Matching powers in a factorization for a quartic potential in five dimensions

(a) A particle in five dimensions has H = −∇² + V with V = 9r⁴/4 − 3r³/2 + r²/4 − 9r (ħ²/2m = 1). E₀ is its lowest energy. Choose the factorization so as to cancel as much of V as possible. Does it give E₀ exactly?
(b) As in (a), with V = 9r⁴/4 − 9r³/2 + 9r²/4 − 9r.
(c) As in (a), with V = 9r⁴/4 − 6r³ + 4r² − 9r.

Bounds are rounded outwards (lower ones down, upper ones up). Percentages come from the rounded numbers as printed.

(a) The ground state has no node, so work among radial states. Here ∇²ψ = ψ″ + 4ψ′/r, with weight r⁴.

For real W(r), integrating ‖ψ′ + Wψ‖² by parts gives H = A†A + U, with A = d/dr + W and U = V + div W − W², where div W = W′ + 4W/r (it is enough to treat ψ that vanish near r = 0). As A†A ≥ 0, E₀ ≥ inf U, and a number lies under U if the difference can be written with no negative term. Take W = ar² + br, and cancel the coefficients in U of
  r⁴: 9/4 − a² = 0, take a = 3/2
  r³: −2ab − 3/2 = −3b − 3/2 = 0, so b = −1/2

With W = 3r²/2 − r/2,
  div W = 9r − 5/2 and W² = 9r⁴/4 − 3r³/2 + r²/4
  U = −5/2
is constant. A annihilates χ = exp(−∫W), and χ = e^(r²/4 − r³/2) has finite energy. So E₀ = −5/2 exactly.

For comparison: the state ψ = e^(−a²r²/2) has ⟨rⁿ⁺²⟩/⟨rⁿ⟩ = (n + 5)/(2a²) and ⟨r⟩ = 8/(3√π·a), and kinetic energy 5a²/2. So ⟨H⟩ = 5a²/2 + 315/(16a⁴) − 12/(√π·a³) + 5/(8a²) − 24/(√π·a), which has a minimum near a = 1.30, and a = 5/4 gives E₀ ≤ 125/32 + 1008/125 − 768/(125√π) + 2/5 − 96/(5√π) < −1.928. That is too high by 9.7% of the zero-point energy (5.87).

(b) Take W = ar² + br, and cancel the coefficients in U of
  r⁴: 9/4 − a² = 0, take a = 3/2
  r³: −2ab − 9/2 = −3b − 9/2 = 0, so b = −3/2

With W = 3r²/2 − 3r/2,
  div W = 9r − 15/2 and W² = 9r⁴/4 − 9r³/2 + 9r²/4
  U = −15/2
is constant. A annihilates χ = exp(−∫W), and χ = e^(3r²/4 − r³/2) has finite energy. So E₀ = −15/2 exactly.

For comparison: take ψ = (1 + r)φ with φ = r⁶ e^(−6r), so that ψ′/φ = −6r + 1 + 6/r. Averaging over the normalized φ², ⟨rⁿ⁺¹⟩/⟨rⁿ⟩ = (n + 17)/12, so ⟨1/r²⟩ = 3/5, ⟨1/r⟩ = 3/4, ⟨r⟩ = 17/12, ⟨r²⟩ = 17/8, ⟨r³⟩ = 323/96, ⟨r⁴⟩ = 1615/288 and ⟨r⁶⟩ = 124355/6912. Then
  norm = ⟨r² + 2r + 1⟩ = 17/8 + 17/6 + 1 = 143/24
  kinetic = ⟨36r² − 12r − 71 + 12/r + 36/r²⟩ = 153/2 − 17 − 71 + 9 + 108/5 = 191/10
  potential = ⟨9r⁶/4 − 9r⁴/2 − 9r³ − 63r²/4 − 9r⟩ = 124355/3072 − 1615/64 − 969/32 − 1071/32 − 51/4 = −188173/3072
and E₀ ≤ (191/10 − 188173/3072)/(143/24) < −7.074. That is too high by 8.8% of the zero-point energy (4.83).

(c) Take W = ar² + br, and cancel the coefficients in U of
  r⁴: 9/4 − a² = 0, take a = 3/2
  r³: −2ab − 6 = −3b − 6 = 0, so b = −2

With W = 3r²/2 − 2r,
  div W = 9r − 10 and W² = 9r⁴/4 − 6r³ + 4r²
  U = −10
is constant. A annihilates χ = exp(−∫W), and χ = e^(r² − r³/2) has finite energy. So E₀ = −10 exactly.

For comparison: take ψ = φ = r¹⁰ e^(−15r/2), so that ψ′/φ = 10/r − 15/2. Averaging over the normalized φ², ⟨rⁿ⁺¹⟩/⟨rⁿ⟩ = (n + 25)/15, so ⟨1/r²⟩ = 75/184, ⟨1/r⟩ = 5/8, ⟨r⟩ = 5/3, ⟨r²⟩ = 26/9, ⟨r³⟩ = 26/5 and ⟨r⁴⟩ = 728/75. Then
  kinetic = ⟨225/4 − 150/r + 100/r²⟩ = 225/4 − 375/4 + 1875/46 = 75/23
  potential = ⟨9r⁴/4 − 6r³ + 4r² − 9r⟩ = 546/25 − 156/5 + 104/9 − 15 = −2881/225
and E₀ ≤ 75/23 − 2881/225 = −49388/5175 < −9.543. That is too high by 9.9% of the zero-point energy (4.62).